CH₄⁹⁺ as a trigonal bipyramid: a two-sided bound from Temple's inequality, with the next level bounded by Sturmians

An electron moves around these fixed nuclei, with positions (x, y, z) in bohr:
  1: charge 6 at (0.007, 0, 0)
  2: charge 1 at (−0.426, 0.25, 0)
  3: charge 1 at (−0.426, −0.25, 0)
  4: charge 1 at (−0.282, 0, 0.41)
  5: charge 1 at (−0.282, 0, −0.41)
E is the ground-state energy. In atomic units, without the constant repulsion between the nuclei, H = −∇²/2 + V, where V is the sum over the nuclei of −(charge)/(distance from the nucleus). Write Δ for ∇².
A variational calculation with many Gaussians gives E ≈ −26.097 (computed). It guides the search, but the proof does not rely on it. The task is to bound E from both sides, without a basis set. Proved bounds are rounded outwards at each step, and the window comes from the printed bounds.

Let E₁ be the next level among states that are even in y and z, as the lowest one is. On these states (H − E)(H − E₁) ≥ 0, as no level lies between. For a trial state with mean ⟨H⟩ < E₁ and variance σ² = ⟨H²⟩ − ⟨H⟩², that gives
  ⟨H⟩ − σ²/(E₁ − ⟨H⟩) ≤ E ≤ ⟨H⟩ (Temple's inequality).
E₁ may be replaced by a proved lower bound that is still above ⟨H⟩, but not by a variational estimate, which is too high. So first bound E₁ from below.

Let T = (k² − ∇²)/2. By the Birman–Schwinger principle, H has as many levels below −k²/2 as −kT⁻¹V has eigenvalues above k. For one nucleus of charge Z, that operator's eigenvalues are Z/n, and its eigenfunctions are the Sturmians of shell n, which are hydrogen-like orbitals that all have the exponent k. Keep the shells n ≤ N on each nucleus, and raise its other eigenvalues to Z/(N + 1). In the inner product ⟨f|T|g⟩, that gives
  −kT⁻¹V ≤ C + F,
where the number C is the sum of Z/(N + 1) over the nuclei, and F is the sum of Z(1/n − 1/(N + 1)) times the projection on each shell that is kept. F has finite rank, so its eigenvalues are those of a small matrix of the Sturmians' overlaps. These are polynomials times exponentials, such as (1 + kR) exp(−kR) for two 1s Sturmians a distance R apart. If C plus F's second largest eigenvalue on these states is at most k, then E₁ ≥ −k²/2. Each step tries one more shell on each group of nuclei, up to N = 3, and keeps the best if it gains enough. Here are the smallest such k, rounded up, as shells are added, where N is listed for the groups of nuclei {1}, {2, 3} and {4, 5}:
  N | size of the matrix | C | k | F's two largest eigenvalues | −k²/2, rounded down
  1, 1, 1 | 3 | 5.000 | 5.67 | 3.129, 0.670 | −16.1
  2, 1, 1 | 5 | 4.000 | 5.49 | 4.144, 1.487 | −15.1
  1, 2, 1 | 6 | 4.667 | 5.53 | 3.290, 0.858 | −15.3
  1, 1, 2 | 6 | 4.667 | 5.48 | 3.291, 0.806 | −15.1 (kept)
  2, 1, 2 | 8 | 3.667 | 5.3 | 4.318, 1.632 | −14.1 (kept)
  1, 2, 2 | 9 | 4.333 | 5.33 | 3.487, 0.991 | −14.3
  1, 1, 3 | 12 | 4.500 | 5.42 | 3.421, 0.918 | −14.7
  3, 1, 2 | 12 | 3.167 | 5.29 | 4.819, 2.122 | −14.0
  2, 2, 2 | 11 | 3.333 | 5.14 | 4.529, 1.802 | −13.3 (kept)
  2, 1, 3 | 14 | 3.500 | 5.24 | 4.452, 1.736 | −13.8
One more step, not shown, raises the bound by less than 5% of its distance from the computed E, so it is not kept. At k = 5.14, the condition was verified in interval arithmetic, which proves E₁ ≥ −13.3.

Terms that are alike share a coefficient, and are written as sums:
  Σ is over all the nuclei
  Σ_A is over nucleus 1
  Σ_B is over nuclei 2 and 3
  Σ_C is over nuclei 4 and 5
  Σ_K is over the pairs (1, 2) and (1, 3), 0.50 apart
  Σ_L is over the pairs (1, 4) and (1, 5), 0.50 apart
  Σ_M is over the pair (2, 3), 0.50 apart
  Σ_N is over the pairs (2, 4), (2, 5), (3, 4) and (3, 5), 0.50 apart
  Σ_U is over the triples (1, 2, 4), (1, 2, 5), (1, 3, 4) and (1, 3, 5)
Inside a sum, a, b and d are the electron's distances from the first, second and third nucleus. So |∇a| = 1 and Δa = 2/a, and c = ∇a·∇b is the cosine of the angle between the directions to the two nuclei. Also r² = x² + y² + z².

Now take ψ = P, with P a combination of Slater-like functions, so that Hψ = VP − ΔP/2. The variance is the mean square of Hψ/ψ − ⟨H⟩, the deviation of the local energy. The tables of regions show where that is large, but do not steer the search. Each round scans a fixed list of functions, with exponents and constants sized from the variational calculation, skipping any that are nearly combinations of those in use. Of the candidates that do not raise ⟨H⟩ too far, it keeps the one that gives the least σ². The others shown are sampled afterwards, favouring a low σ² or ⟨H⟩ but leaving out near-ties with the one kept. These rounds are only computed, and the last state is then treated rigorously.

Using the computed E, draw an exponent at random near 0.9√(−2E), and round it. Start with equal orbitals on all the nuclei, P = Σ(exp(−6.9a)).
Then ⟨H⟩ ≈ −15.94 and σ² ≈ 780. Temple's correction is about 780/2.6 ≈ 300.

Round 1. The variance comes from these regions:
  region | probability | share of σ² | mean deviation there
  within 0.1 of nucleus 1 | 2% | 1% | −17
  within 0.1 of nucleus 2 or 3 | 5% | 41% | 60
  within 0.1 of nucleus 4 or 5 | 4% | 43% | 60
  in between | 87% | 15% | −6
  over 0.5 from every nucleus | 2% | under 0.5% | −10
Some of the candidates have these Laplacians:
  f = Σ_K(exp(−5.52a − 1.38b)), Δf = Σ_K((−11.04/a − 2.76/b + 1.9044(17 + 8c)) exp(−5.52a − 1.38b)).
  f = Σ_K(exp(−6.9a)/(0.2 + b)), Δf = Σ_K((−13.8/(a(0.2 + b)) + 47.61/(0.2 + b) − 2/(b(0.2 + b)²) + 13.8c/(0.2 + b)² + 2/(0.2 + b)³) exp(−6.9a)).
  f = exp(−6.9√(0.05 + r²)), Δf = (47.61r²/(0.05 + r²) + 6.9r²/((0.05 + r²)√(0.05 + r²)) − 20.7/√(0.05 + r²)) exp(−6.9√(0.05 + r²)).
  f = Σ_L(a² exp(−6.9b)), Δf = Σ_L((6 − 13.8a²/b + 47.61a² − 27.6ac) exp(−6.9b)).
  f = Σ_B(exp(−6.9a)), Δf = Σ_B((47.61 − 13.8/a) exp(−6.9a)).
  f = Σ_N(exp(−6.9b)/(0.2 + a)), Δf = Σ_N((−13.8/(b(0.2 + a)) + 47.61/(0.2 + a) − 2/(a(0.2 + a)²) + 13.8c/(0.2 + a)² + 2/(0.2 + a)³) exp(−6.9b)).
With the coefficients that minimize σ² for each of the 90 candidates, the results include:
  function | its coefficient | ⟨H⟩ | σ²
  Σ_K(exp(−5.52a − 1.38b)) | 70 | −25.88 | 12.3
  Σ_K(exp(−6.9a)/(0.2 + b)) | 24 | −25.33 | 63.5
  exp(−6.9√(0.05 + r²)) | 20 | −24.69 | 224
  Σ_L(a² exp(−6.9b)) | −1.6 | −17.03 | 758
  Σ_B(exp(−6.9a)) | −0.30 | −16.46 | 761
  Σ_N(exp(−6.9b)/(0.2 + a)) | −0.18 | −17.15 | 711
Keep Σ_K(exp(−5.52a − 1.38b)). Rounded, P = Σ(exp(−6.9a)) + 70 Σ_K(exp(−5.52a − 1.38b)).
Then ⟨H⟩ ≈ −25.88 and σ² ≈ 12. Temple's correction is about 12/13 ≈ 0.92.

Round 2. The variance comes from these regions:
  region | probability | share of σ² | mean deviation there
  within 0.1 of nucleus 1 | 11% | 48% | −4
  within 0.1 of nucleus 2 or 3 | under 0.5% | 4% | 7
  over 0.5 from every nucleus | 2% | under 0.5% | −0.6
  elsewhere | 87% | 48% | 0.4
Some of the candidates have these Laplacians:
  f = Σ_L((a − b) exp(−6.9a)), Δf = Σ_L((2/a − 13.8(a − b)/a − 2/b + 13.8(c − 1) + 47.61(a − b)) exp(−6.9a)).
  f = Σ_L(exp(−6.9b)/(0.5 + a)), Δf = Σ_L((−13.8/(b(0.5 + a)) + 47.61/(0.5 + a) − 2/(a(0.5 + a)²) + 13.8c/(0.5 + a)² + 2/(0.5 + a)³) exp(−6.9b)).
  f = Σ_L(b exp(−6.9a)), Δf = Σ_L((2/b − 13.8b/a + 47.61b − 13.8c) exp(−6.9a)).
With the coefficients that minimize σ² for each of the 89 candidates, the results include:
  function | its coefficient | ⟨H⟩ | σ²
  Σ_L((a − b) exp(−6.9a)) | −17 | −26.001 | 4.30
  Σ_L(exp(−6.9b)/(0.5 + a)) | no gain (meaning under about 1%)
  z² exp(−6.9√(0.05 + r²))/(0.05 + r²) | no gain
  Σ_L(b exp(−6.9a)) | 37 | −26.066 | 1.49
Keep Σ_L(b exp(−6.9a)). Rounded, P = Σ(exp(−6.9a)) + 60 Σ_K(exp(−5.52a − 1.38b)) + 37 Σ_L(b exp(−6.9a)).
Then ⟨H⟩ ≈ −26.06 and σ² ≈ 1.5. Temple's correction is about 1.5/13 ≈ 0.12.

Round 3. The variance comes from these regions:
  region | probability | share of σ² | mean deviation there
  within 0.1 of nucleus 1 | 12% | 3% | −0.1
  within 0.1 of nucleus 2 or 3 | under 0.5% | 9% | 5
  within 0.1 of nucleus 4 or 5 | under 0.5% | 6% | −6
  in between | 86% | 78% | within ±0.05
  over 0.5 from every nucleus | 2% | 4% | 1.6
Some of the candidates have these Laplacians:
  f = Σ_K(exp(−3.45a − 3.45b)/(a + b)), Δf = Σ_K((−6.9/(a(a + b)) − 6.9/(b(a + b)) + 23.805(1 + c)/(a + b) − 2/(a(a + b)²) − 2/(b(a + b)²) + 13.8(1 + c)/(a + b)² + 4(1 + c)/(a + b)³) exp(−3.45a − 3.45b)).
  f = Σ_L((b − a) exp(−6.9b)), Δf = Σ_L((−2/a + 2/b − 13.8(b − a)/b + 13.8(c − 1) + 47.61(b − a)) exp(−6.9b)).
  f = Σ_L(exp(−3.45a − 3.45b)/(a + b)), Δf = Σ_L((−6.9/(a(a + b)) − 6.9/(b(a + b)) + 23.805(1 + c)/(a + b) − 2/(a(a + b)²) − 2/(b(a + b)²) + 13.8(1 + c)/(a + b)² + 4(1 + c)/(a + b)³) exp(−3.45a − 3.45b)).
  f = Σ_K(ab exp(−5a − 5b)), Δf = Σ_K((2a/b + 2b/a − 10a(2 + c) − 10b(2 + c) + 2c + 50ab(1 + c)) exp(−5a − 5b)).
  f = Σ_L(exp(−1.38a − 5.52b)), Δf = Σ_L((−2.76/a − 11.04/b + 1.9044(17 + 8c)) exp(−1.38a − 5.52b)).
With the coefficients that minimize σ² for each of the 88 candidates, the results include:
  function | its coefficient | ⟨H⟩ | σ²
  Σ_K(exp(−3.45a − 3.45b)/(a + b)) | −3.2 | −26.078 | 0.854
  Σ_L((b − a) exp(−6.9b)) | −1.3 | −26.067 | 1.45
  Σ_L(exp(−3.45a − 3.45b)/(a + b)) | 18 | −26.083 | 0.631
  Σ_K(ab exp(−5a − 5b)) | 41 | −26.065 | 1.44
  Σ_L(exp(−1.38a − 5.52b)) | 27 | −26.076 | 1.02
Keep Σ_L(exp(−3.45a − 3.45b)/(a + b)). Rounded, P = Σ(exp(−6.9a)) + 200 Σ_K(exp(−5.52a − 1.38b)) + 140 Σ_L(b exp(−6.9a)) + 20 Σ_L(exp(−3.45a − 3.45b)/(a + b)).
Then ⟨H⟩ ≈ −26.083 and σ² ≈ 0.65. Temple's correction is about 0.65/13 ≈ 0.050.

Round 4. The variance comes from these regions:
  region | probability | share of σ² | mean deviation there
  within 0.1 of nucleus 1 | 12% | 10% | −0.2
  within 0.1 of nucleus 2 or 3 | under 0.5% | 1% | −0.8
  within 0.1 of nucleus 4 or 5 | under 0.5% | 15% | 3
  in between | 86% | 65% | within ±0.05
  over 0.5 from every nucleus | 2% | 9% | 1.6
Some of the candidates have these Laplacians:
  f = x² exp(−6.9√(0.1 + r²))/(0.1 + r²), Δf = (2/(0.1 + r²) − 48.3x²/((0.1 + r²)√(0.1 + r²)) − 14x²/(0.1 + r²)² + 47.61r²x²/(0.1 + r²)² + 34.5r²x²/((0.1 + r²)²√(0.1 + r²)) + 8r²x²/(0.1 + r²)³) exp(−6.9√(0.1 + r²)).
  f = Σ_K(exp(−6.9b)/(0.2 + a)), Δf = Σ_K((−13.8/(b(0.2 + a)) + 47.61/(0.2 + a) − 2/(a(0.2 + a)²) + 13.8c/(0.2 + a)² + 2/(0.2 + a)³) exp(−6.9b)).
  f = Σ_C(a exp(−10a)), Δf = Σ_C((2/a − 40 + 100a) exp(−10a)).
  f = Σ_N(b exp(−6.9a)), Δf = Σ_N((2/b − 13.8b/a + 47.61b − 13.8c) exp(−6.9a)).
  f = Σ_L(ab exp(−10a − 10b)), Δf = Σ_L((2a/b + 2b/a − 20a(2 + c) − 20b(2 + c) + 2c + 200ab(1 + c)) exp(−10a − 10b)).
With the coefficients that minimize σ² for each of the 87 candidates, the results include:
  function | its coefficient | ⟨H⟩ | σ²
  exp(−6.9√(0.05 + r²)) | 6.7 | −26.081 | 0.620
  x² exp(−6.9√(0.1 + r²))/(0.1 + r²) | −72 | −26.085 | 0.501
  Σ_K(exp(−6.9b)/(0.2 + a)) | no gain
  Σ_C(a exp(−10a)) | 16 | −26.086 | 0.519
  Σ_N(b exp(−6.9a)) | −6.1 | −26.083 | 0.603
  Σ_L(ab exp(−10a − 10b)) | 2700 | −26.083 | 0.466
Keep Σ_L(ab exp(−10a − 10b)). Rounded, P = Σ(exp(−6.9a)) + 110 Σ_K(exp(−5.52a − 1.38b)) + 80 Σ_L(b exp(−6.9a)) + 9 Σ_L(exp(−3.45a − 3.45b)/(a + b)) + 2700 Σ_L(ab exp(−10a − 10b)).
Then ⟨H⟩ ≈ −26.084 and σ² ≈ 0.48. Temple's correction is about 0.48/13 ≈ 0.037.

Round 5. The variance comes from these regions:
  region | probability | share of σ² | mean deviation there
  within 0.1 of nucleus 1 | 12% | 9% | −0.5
  within 0.1 of nucleus 2 or 3 | under 0.5% | 1% | 0.4
  within 0.1 of nucleus 4 or 5 | under 0.5% | 1% | 1.1
  in between | 86% | 76% | within ±0.05
  over 0.5 from every nucleus | 2% | 13% | 1.6
Some of the candidates have these Laplacians:
  f = Σ_K(b² exp(−6.9a)), Δf = Σ_K((6 − 13.8b²/a + 47.61b² − 27.6bc) exp(−6.9a)).
  f = Σ_B(a exp(−10a)), Δf = Σ_B((2/a − 40 + 100a) exp(−10a)).
  f = x² exp(−10√(0.05 + r²)), Δf = (2 + 100r²x²/(0.05 + r²) + 10r²x²/((0.05 + r²)√(0.05 + r²)) − 70x²/√(0.05 + r²)) exp(−10√(0.05 + r²)).
  f = Σ_N((b² − a²) exp(−20b)), Δf = Σ_N((40a²/b − 120b − 400a² + 80ac + 400b²) exp(−20b)).
  f = Σ_K((a − b) exp(−6.9a)), Δf = Σ_K((2/a − 13.8(a − b)/a − 2/b + 13.8(c − 1) + 47.61(a − b)) exp(−6.9a)).
  f = Σ_B(exp(−6.9a)/(0.5 + a)), Δf = Σ_B((−13.8/(a(0.5 + a)) + 47.61/(0.5 + a) − 2/(a(0.5 + a)²) + 13.8/(0.5 + a)² + 2/(0.5 + a)³) exp(−6.9a)).
With the coefficients that minimize σ² for each of the 86 candidates, the results include:
  function | its coefficient | ⟨H⟩ | σ²
  Σ_U(abd exp(−2.3a − 2.3b − 2.3d)) | −9.6 | −26.083 | 0.456
  Σ_K(b² exp(−6.9a)) | −17 | −26.089 | 0.366
  Σ_B(a exp(−10a)) | 3.1 | −26.084 | 0.458
  x² exp(−10√(0.05 + r²)) | −450 | −26.086 | 0.332
  Σ_N((b² − a²) exp(−20b)) | no gain
  Σ_K((a − b) exp(−6.9a)) | −6.5 | −26.087 | 0.400
  Σ_B(exp(−6.9a)/(0.5 + a)) | no gain
Keep x² exp(−10√(0.05 + r²)). Rounded, P = Σ(exp(−6.9a)) + 110 Σ_K(exp(−5.52a − 1.38b)) + 80 Σ_L(b exp(−6.9a)) + 9 Σ_L(exp(−3.45a − 3.45b)/(a + b)) + 2700 Σ_L(ab exp(−10a − 10b)) − 500x² exp(−10√(0.05 + r²)).
Then ⟨H⟩ ≈ −26.086 and σ² ≈ 0.34. Temple's correction is about 0.34/13 ≈ 0.026.

Round 6. The variance comes from these regions:
  region | probability | share of σ² | mean deviation there
  within 0.1 of nucleus 1 | 12% | 4% | −0.19
  within 0.1 of nucleus 2 or 3 | under 0.5% | 2% | 0.3
  within 0.1 of nucleus 4 or 5 | under 0.5% | 2% | 1.1
  in between | 86% | 77% | within ±0.05
  over 0.5 from every nucleus | 2% | 15% | 1.5
Some of the candidates have these Laplacians:
  f = Σ_K((a + b) exp(−3.45a − 3.45b)), Δf = Σ_K((2/a − 6.9(a + b)/a + 2/b − 6.9(a + b)/b − 13.8(1 + c) + 23.805(1 + c)(a + b)) exp(−3.45a − 3.45b)).
  f = Σ_N((a − b)² exp(−3.45a − 3.45b)), Δf = Σ_N((4(a − b)/a − 6.9(a − b)²/a − 4(a − b)/b − 6.9(a − b)²/b + 4(1 − c) + 23.805(1 + c)(a − b)²) exp(−3.45a − 3.45b)).
  f = Σ_M(exp(−10a − 10b)), Δf = Σ_M((−20/a − 20/b + 200 + 200c) exp(−10a − 10b)).
  f = Σ_A(a³ exp(−6.9a)), Δf = Σ_A((12a − 55.2a² + 47.61a³) exp(−6.9a)).
  f = Σ_N((a − b) exp(−6.9a)), Δf = Σ_N((2/a − 13.8(a − b)/a − 2/b + 13.8(c − 1) + 47.61(a − b)) exp(−6.9a)).
  f = Σ_N(exp(−3.45a − 3.45b)), Δf = Σ_N((−6.9/a − 6.9/b + 23.805(1 + c)) exp(−3.45a − 3.45b)).
With the coefficients that minimize σ² for each of the 85 candidates, the results include:
  function | its coefficient | ⟨H⟩ | σ²
  Σ_K((a + b) exp(−3.45a − 3.45b)) | 4.3 | −26.0861 | 0.321
  Σ_N((a − b)² exp(−3.45a − 3.45b)) | −8.3 | −26.0915 | 0.198
  Σ_M(exp(−10a − 10b)) | no gain
  Σ_A(a³ exp(−6.9a)) | −35 | −26.0861 | 0.318
  Σ_N((a − b) exp(−6.9a)) | 0.41 | −26.0863 | 0.320
  Σ_N(exp(−3.45a − 3.45b)) | −79 | −26.0903 | 0.237
Keep Σ_N((a − b)² exp(−3.45a − 3.45b)). Rounded, P = Σ(exp(−6.9a)) + 18 Σ_K(exp(−5.52a − 1.38b)) + 14 Σ_L(b exp(−6.9a)) + 1.5 Σ_L(exp(−3.45a − 3.45b)/(a + b)) + 500 Σ_L(ab exp(−10a − 10b)) − 100x² exp(−10√(0.05 + r²)) − 8.3 Σ_N((a − b)² exp(−3.45a − 3.45b)).
Then ⟨H⟩ ≈ −26.091 and σ² ≈ 0.20. Temple's correction is about 0.20/13 ≈ 0.015.
One more round finds a smaller σ², but it is below the search's preset floor on σ², so that state is not kept, and the search stops.

For the last state kept, integration with interval arithmetic on boxes, with separate bounds at the nuclei and far away, gives −26.0926 ≤ ⟨H⟩ ≤ −26.0899 and σ² ≤ 0.203. Temple's correction is at most 0.203/12.7 ≤ 0.0160, which proves −26.1086 ≤ E ≤ −26.0899, a window of 0.019.